The lowest D level of three bosons on a centre of charge 14, from its neighbours in Z

Three identical spinless bosons of unit mass and charge −1 move around a fixed charge Z = 14. In the continuum and in atomic units, H = Σᵢ(pᵢ²/2 − 14/rᵢ) + Σᵢ<ⱼ 1/rᵢⱼ. The sector D has L = 2 and even parity, with multiplets at E₁ ≤ E₂ ≤ …. Separate calculations give lower bounds on E₁ for two other values of the attracting charge Z, and for each a trial state with kinetic energy at most T, ⟨Σ1/rᵢ⟩ at least A and repulsion at most B:
Z | E₁ ≥ | T | A | B
10 | −97.46284 | 97.46218 | 20.26380 | 7.71366
18 | −327.12829 | 327.12738 | 37.15253 | 14.49092
What do these prove about E₁ at Z = 14, with no new integrals?

Bounds are rounded outwards (lower ones down, upper ones up), with square roots rounded up and E₁/Z² down. Gaps come from the printed bounds.

E₁ is a minimum over states, so each row gives an upper bound T − 14A + B. Shrinking all lengths by s makes that s²T − s(14A − B), whose least value is −(14A − B)²/(4T).
From Z = 10: 14A − B = 275.97954, so E₁ ≤ −178.51736 as it stands, and E₁ ≤ −195.36990 at s ≈ 1.4158.
From Z = 18: 14A − B = 505.64450, so E₁ ≤ −178.51712 as it stands, and E₁ ≤ −195.39510 at s ≈ 0.7729.

Without repulsion the sector begins with 1s²3d at −206.88889, so E₁ ≥ −(19/18)Z² ≥ −206.88889. Gaps below are measured from −195.39510, relative to the 11.49379 between these two.

1. In lengths 1/Z, H/Z² has a unit attracting charge and a positive repulsion of strength 1/Z. So E₁/Z² can only rise as Z falls, and E₁ ≥ (7/9)² × (−327.12829) ≥ −197.89243, a gap of 22%.
2. A minimum of linear functions of Z is concave, and lies above its chords. As 14 = (1/2)·10 + (1/2)·18, E₁ ≥ (1/2)(−97.46284) + (1/2)(−327.12829) ≥ −212.29557, a gap of 147%. Even −(19/18)Z² alone would lose (19/18) × 4 × 4 = 16.9 to this chord, against the 16.9 lost here.
3. Likewise E₁/Z² is concave in 1/Z. As 1/14 = (5/14)/10 + (9/14)/18, E₁ ≥ 196[(5/14)(−0.97462840) + (9/14)(−1.00965522)] ≥ −195.44055, a gap of 0.40%.
4. By the dilation above, √(−E₁) is a maximum of the linear functions (ZA − B)/(2√T), so it's convex in Z. Then √(−E₁) ≤ (1/2) × 9.8723270 + (1/2) × 18.0866882, and E₁ ≥ −195.42664, a gap of 0.27%.
5. Its slope never exceeds the limit √(19/18), so Z = 10 alone gives √(−E₁) ≤ 9.8723270 + 4 × 1.0274024, and E₁ ≥ −195.49456, a gap of 0.87%.

Thus −195.42664 ≤ E₁ ≤ −195.39510, by step 4. Uncertified, an interpolation of separate variational energies at Z = 4, 6, 10 and 18 gives E₁ ≈ −195.40604, and step 4 with those energies as inputs gives −195.42582. So of the gap of 0.03154, about 0.01094 is in the borrowed trial state, 0.01978 in the chord and 0.00082 in the given lower bounds.